# Squares built from the electrons' equations of motion: H₆⁻ on a cubic lattice with spacing 1.75 Å

H₆⁻, on the sites (0,0,1), (0,1,0), (0,1,1), (1,0,1), (1,1,0), (1,1,1) of a cubic lattice with spacing 1.75 Å. We keep all 7 electrons, in 6 atom-centred combinations of ROHF/6-31G orbitals of the doublet. They are 1 = s(H1), 2 = s(H2), 3 = s(H3), 4 = s(H4), 5 = s(H5), 6 = s(H6). Only the Coulomb integrals (pp|qq) are kept, and the mean field of the others is included in h. Off-diagonal elements of h that are smaller than 20 millihartree are dropped.

H = Σ h_pq E_pq + ½ Σ (pq|rs) (E_pq E_rs − δ_qr E_ps), where E_pq = a†_p↑ a_q↑ + a†_p↓ a_q↓. It is defined by these rounded integrals, in units of 10 millihartree, with h_pq = h_qp and (pq|rs) = (qp|rs) = (rs|pq). Any others are zero.
h11 = −167, h22 = −167, h33 = −178, h44 = −167, h55 = −167, h66 = −178, h12 = −2, h13 = −8, h14 = −9, h23 = −8, h25 = −9, h36 = −10, h45 = −2, h46 = −8, h56 = −8
(11|11) = 64, (11|22) = 21, (11|33) = 28, (11|44) = 29, (11|55) = 17, (11|66) = 21, (22|22) = 64, (22|33) = 28, (22|44) = 17, (22|55) = 29, (22|66) = 21, (33|33) = 64, (33|44) = 21, (33|55) = 21, (33|66) = 29, (44|44) = 64, (44|55) = 21, (44|66) = 28, (55|55) = 64, (55|66) = 28, (66|66) = 64

Proved bounds are rounded outwards, and the gaps between them come from the printed numbers. Means, estimates and other approximate numbers below are rounded one at a time, so a list of them can miss its exact total in the last digit, and one that shows as zero may just be small. The bounds and gains that are used to compare choices come from unrounded coefficients, so a proof with rounded ones can differ from them. Choices that are combined are tuned again together, so their gains do not simply add.

The aim is to bound the lowest energy E of 7 electrons from below, with one pair of squares for each spin orbital. Write a1 = a_1↑, s1↓ = 2 a†_1↓ a_1↓ − 1, z1 = E_11 − 1, T12 = E_12 + E_21 and |A|² = A†A. In these terms,
H = −665 − 19 z1 − 19 z2 − 19 z3 − 19 z4 − 19 z5 − 19 z6 − 2 T12 − 8 T13 − 9 T14 − 8 T23 − 9 T25 − 10 T36 − 2 T45 − 8 T46 − 8 T56 + 32 z1² + 32 z2² + 32 z3² + 32 z4² + 32 z5² + 32 z6² + 21 z1 z2 + 28 z1 z3 + 29 z1 z4 + 17 z1 z5 + 21 z1 z6 + 28 z2 z3 + 17 z2 z4 + 29 z2 z5 + 21 z2 z6 + 21 z3 z4 + 21 z3 z5 + 29 z3 z6 + 21 z4 z5 + 28 z4 z6 + 28 z5 z6

## A trial state

For an upper bound use a Gutzwiller state ψ. Start from the determinant with these molecular orbitals, given as unnormalized combinations of orbitals 1 to 6:
two electrons in each of (−8, 10, 0, 1, 20, 12), (10, −8, 0, 20, 1, 12) and (18, 18, 20, −1, −1, −2)
one up electron in (−11, −11, 20, −11, −11, 20)
Expand it in occupations of the original orbitals, and multiply each term by g_p for every doubly occupied p, with g = (0.45, 0.45, 0.5, 0.45, 0.45, 0.5).
Summing exactly over its determinants gives, after rounding,
⟨z⟩ ≈ (0.17, 0.17, 0.14, 0.18, 0.18, 0.16), with the variances (0.28, 0.28, 0.28, 0.28, 0.28, 0.28)
⟨T12⟩ ≈ 0.36, ⟨T13⟩ ≈ 0.89, ⟨T14⟩ ≈ 1.07, ⟨T23⟩ ≈ 0.89, ⟨T25⟩ ≈ 1.07, ⟨T36⟩ ≈ 0.35, ⟨T45⟩ ≈ 0.25, ⟨T46⟩ ≈ 0.90, ⟨T56⟩ ≈ 0.90
and E ≤ −688.91.

## The squares

The commutator [a_p, H] is a sum of hops h_pq a_q, plus a_p times the potential of the other electrons. Take an operator of that form, with adjustable coefficients:
B_p = (φ_p + Δ_p s_p↓) a_p + Σ f_pq a_q, with φ_p = v_p + Σ Λ_pq z_q, and both sums over q ≠ p.
If B_p were exactly [a_p, H − μN], and removing an electron from p and adding one to it each cost a sharp energy w, measured from the chemical potential μ, then w a_p + B_p and w a_p† − B_p† would both annihilate the ground state. Scaling w and B_p together only changes the weight of their squares, so our w needn't be that energy. So let G_p be (|w a_p + B_p|² + |w a_p† − B_p†|²)/4w, plus the same with the spins exchanged. Its terms with six fermion operators cancel, and expanding gives
G_p = w/2 + ½ Σ f_pq (1 − Λ_pq/2w) T_pq + Δ_p (2 z_p² − 1) + (1 + Δ_p/w) φ_p z_p + (Σ f_pq² + Δ_p² + φ_p²)/2w ≥ 0.
We allow an f_pq only where h_pq isn't zero. Then f_pq + f_qp ≈ 2 h_pq would pay for a whole hop, though it is usually best to pay for only part. Each Δ_p takes 2 Δ_p z_p² out of the repulsion, and the constant is least when w² ≈ Σ f_pq² + Δ_p² + v_p². Whatever hopping is left over can still be bounded by filling levels, and whatever repulsion is left over can be dropped, so long as it stays positive.

## Using only each orbital's own repulsion

Begin with every Λ = 0. For charges that add up to zero, the repulsion is at least about 13.45 Σ z², so equal Δ could be at most about 6.7. Tuning all the coefficients numerically, and keeping the best of five attempts after rounding, gives
w1 = 11.7, B1 = (−3.4 + 7.6 s1↓) a1 − 2.1 a2 − 5.7 a3 − 6.3 a4
w2 = 11.7, B2 = (−3.4 + 7.6 s2↓) a2 − 2.1 a1 − 5.7 a3 − 6.3 a5
w3 = 10.9, B3 = (−2.4 + 5.7 s3↓) a3 − 5.3 a1 − 5.3 a2 − 5.3 a6
w4 = 11.7, B4 = (−3.4 + 7.6 s4↓) a4 − 6.3 a1 − 2.1 a5 − 5.7 a6
w5 = 11.7, B5 = (−3.4 + 7.6 s5↓) a5 − 6.3 a2 − 2.1 a4 − 5.7 a6
w6 = 10.9, B6 = (−2.4 + 5.7 s6↓) a6 − 5.3 a3 − 5.3 a4 − 5.3 a5

Expanded and rounded, without the terms that round to zero, these give
G1 ≈ 4.5 − 5.6 z1 − 1.1 T12 − 2.9 T13 − 3.2 T14 + 15.2 z1²
G2 ≈ 4.5 − 5.6 z2 − 1.1 T12 − 2.9 T23 − 3.2 T25 + 15.2 z2²
G3 ≈ 5.4 − 3.7 z3 − 2.7 T13 − 2.7 T23 − 2.7 T36 + 11.4 z3²
G4 ≈ 4.5 − 5.6 z4 − 3.2 T14 − 1.1 T45 − 2.9 T46 + 15.2 z4²
G5 ≈ 4.5 − 5.6 z5 − 3.2 T25 − 1.1 T45 − 2.9 T56 + 15.2 z5²
G6 ≈ 5.4 − 3.7 z6 − 2.7 T36 − 2.7 T46 − 2.7 T56 + 11.4 z6²

What the unrounded G leave is
H − Σ G ≈ −693.7 − 13.4 z1 − 13.4 z2 − 15.3 z3 − 13.4 z4 − 13.4 z5 − 15.3 z6 + 0.1 T12 − 2.5 T13 − 2.7 T14 − 2.5 T23 − 2.7 T25 − 4.7 T36 + 0.1 T45 − 2.5 T46 − 2.5 T56 + 16.8 z1² + 16.8 z2² + 20.6 z3² + 16.8 z4² + 16.8 z5² + 20.6 z6² + 21 z1 z2 + 28 z1 z3 + 29 z1 z4 + 17 z1 z5 + 21 z1 z6 + 28 z2 z3 + 17 z2 z4 + 29 z2 z5 + 21 z2 z6 + 21 z3 z4 + 21 z3 z5 + 29 z3 z6 + 21 z4 z5 + 28 z4 z6 + 28 z5 z6
Exact elimination shows that its quadratic part W(z), before rounding, is nonnegative for charges that add up to zero, so we can drop the square W(z − m), with the tuned centre m = (0.17, 0.17, 0.16, 0.17, 0.17, 0.16), which has the same sum as z. With the unrounded coefficients, that leaves a constant of at least −777.93 and a matrix of terms in the E_pq whose eigenvalues, rounded down, are 4.82, 8.75, 11.97, 11.97, 14.15 and 19.61. Filling the lowest gives E ≥ −777.93 + 2·4.82 + 2·8.75 + 2·11.97 + 11.97 = −714.88.

The lower bound is at most 25.97 below the upper bound. Evaluating each nonnegative part in ψ shows where that slack lies.

| part | slack |
| --- | --- |
| G1 | 1.95 |
| G2 | 1.95 |
| G3 | 2.65 |
| G4 | 2.02 |
| G5 | 2.02 |
| G6 | 2.55 |
| the dropped square W(z − m) | 9.01 |
| the one-electron part, above its minimum | 3.81 |
| rounding of the total and of the rows above | 0.01 |

## Adding the other orbitals' charges

The Δ are limited by the patterns of charges on which W nearly vanishes, and it is smallest on about (−0.8, −0.8, 1.0, 0.8, 0.8, −1.0). These squares make each charge fluctuate, but say nothing about how different charges are correlated, so the bound acts as if they fluctuated together in the cheapest way. A term Λ_pq lets G_p limit the covariance of z_p and z_q, so it should help most where the covariance that the bound assumes is furthest from that in ψ. The table has the ten pairs with the largest (pp|qq) + |h_pq|, and we try no others. The last column is the gain from allowing that pair's two Λ (computed, allowing several squares for each orbital, and not proved).

| pair | covariance that the bound assumes | in ψ | gain |
| --- | --- | --- | --- |
| 1–2 | 0.17 | −0.03 | 0.27 |
| 1–3 | −0.20 | −0.08 | 0.47 |
| 1–4 | −0.17 | −0.09 | 1.08 |
| 1–6 | 0.20 | −0.04 | 0.82 |
| 2–3 | −0.20 | −0.08 | 0.47 |
| 2–5 | −0.17 | −0.09 | 1.08 |
| 3–6 | −0.23 | −0.05 | 1.43 |
| 4–5 | 0.17 | −0.03 | 0.27 |
| 4–6 | −0.20 | −0.08 | 0.47 |
| 5–6 | −0.20 | −0.08 | 0.47 |

A pair can help with others though not alone, so we start from all those in the table, and leave out each in turn, smallest gain first, if 90% of their combined gain remains. With several squares still allowed, all the pairs in the table would together gain about 4.24, and 1–4, 2–3, 2–5, 3–6, 4–5, 4–6 and 5–6 alone give 3.93 of that. Tuning again as before, with just one G for each orbital, gives
w1 = 14.6, B1 = (−5 + 9.8 s1↓ + 4 z4) a1 − 2.6 a2 − 6.8 a3 − 7.3 a4
w2 = 15.8, B2 = (−4.7 + 10.3 s2↓ + 0.9 z3 + 0.1 z5) a2 − 2.8 a1 − 7.2 a3 − 8.9 a5
w3 = 14.1, B3 = (−3.8 + 7.9 s3↓ + 0.9 z2 + 2.7 z6) a3 − 6.5 a1 − 6.4 a2 − 6.4 a6
w4 = 18.4, B4 = (−6.5 + 12.4 s4↓ + 3.2 z1 + 0.3 z5 + 3.2 z6) a4 − 9.7 a1 − 3.2 a5 − 7.6 a6
w5 = 18.4, B5 = (−9 + 13.3 s5↓ + 8.2 z2 + 5.6 z4 + 6.3 z6) a5 − 8 a2 − 2.7 a4 − 7 a6
w6 = 18.6, B6 = (−5.5 + 10.8 s6↓ + 0.2 z3 + 4.4 z4 + 2 z5) a6 − 9.3 a3 − 7.4 a4 − 8.1 a5

Expanded and rounded, without the terms that round to zero, these give
G1 ≈ 5.3 − 8.4 z1 − 1.4 z4 − 1.3 T12 − 3.4 T13 − 3.2 T14 + 19.6 z1² + 0.5 z4² + 6.7 z1 z4
G2 ≈ 6.1 − 7.8 z2 − 0.3 z3 − 1.4 T12 − 3.5 T23 − 4.4 T25 + 20.6 z2² + 1.5 z2 z3 + 0.2 z2 z5
G3 ≈ 6.3 − 0.2 z2 − 5.9 z3 − 0.7 z6 − 3.3 T13 − 3.1 T23 − 2.9 T36 + 15.8 z3² + 0.3 z6² + 1.4 z2 z3 + 0.2 z2 z6 + 4.2 z3 z6
G4 ≈ 6.5 − 1.1 z1 − 10.9 z4 − 0.1 z5 − 1.1 z6 − 4.4 T14 − 1.6 T45 − 3.5 T46 + 0.3 z1² + 24.8 z4² + 0.3 z6² + 5.4 z1 z4 + 0.1 z1 z5 + 0.6 z1 z6 + 0.5 z4 z5 + 5.4 z4 z6 + 0.1 z5 z6
G5 ≈ 6.2 − 4 z2 − 2.7 z4 − 15.5 z5 − 3.1 z6 − 3.1 T25 − 1.1 T45 − 2.9 T56 + 1.8 z2² + 0.9 z4² + 26.6 z5² + 1.1 z6² + 2.5 z2 z4 + 14.1 z2 z5 + 2.8 z2 z6 + 9.6 z4 z5 + 1.9 z4 z6 + 10.9 z5 z6
G6 ≈ 8 − 0.1 z3 − 1.3 z4 − 0.6 z5 − 8.7 z6 − 4.6 T36 − 3.3 T46 − 3.8 T56 + 0.5 z4² + 0.1 z5² + 21.6 z6² + 0.3 z3 z6 + 0.5 z4 z5 + 7 z4 z6 + 3.2 z5 z6

What the unrounded G leave is
H − Σ G ≈ −703.3 − 9.5 z1 − 7 z2 − 12.7 z3 − 2.7 z4 − 2.8 z5 − 5.4 z6 + 0.7 T12 − 1.4 T13 − 1.4 T14 − 1.4 T23 − 1.5 T25 − 2.5 T36 + 0.7 T45 − 1.3 T46 − 1.3 T56 + 12.1 z1² + 9.5 z2² + 16.2 z3² + 5.3 z4² + 5.3 z5² + 8.8 z6² + 21 z1 z2 + 28 z1 z3 + 17 z1 z4 + 16.9 z1 z5 + 20.4 z1 z6 + 25.1 z2 z3 + 14.5 z2 z4 + 14.7 z2 z5 + 18 z2 z6 + 21 z3 z4 + 21 z3 z5 + 24.5 z3 z6 + 10.4 z4 z5 + 13.8 z4 z6 + 13.9 z5 z6
Exact elimination shows that its quadratic part W(z), before rounding, is nonnegative for charges that add up to zero, so we can drop the square W(z − m), with the tuned centre m = (0.36, 0.19, 0.01, 0.14, 0.33, −0.03), which has the same sum as z. With the unrounded coefficients, that leaves a constant of at least −778.32 and a matrix of terms in the E_pq whose eigenvalues, rounded down, are 7.67, 8.68, 11.55, 11.56, 11.59 and 15.48. Filling the lowest gives E ≥ −778.32 + 2·7.67 + 2·8.68 + 2·11.55 + 11.56 = −710.96.

The lower bound is at most 22.05 below the upper bound. Evaluating each nonnegative part in ψ shows where that slack lies.

| part | slack |
| --- | --- |
| G1 | 2.57 |
| G2 | 2.62 |
| G3 | 3.30 |
| G4 | 3.23 |
| G5 | 3.44 |
| G6 | 4.52 |
| the dropped square W(z − m) | 0.32 |
| the one-electron part, above its minimum | 2.05 |

## Result

So −710.96 ≤ E ≤ −688.91 is proved for this Hamiltonian. The window is 22.05 wide (about 221 millihartree). Diagonalizing in floating point gives E ≈ −691.02, which isn't part of the proof.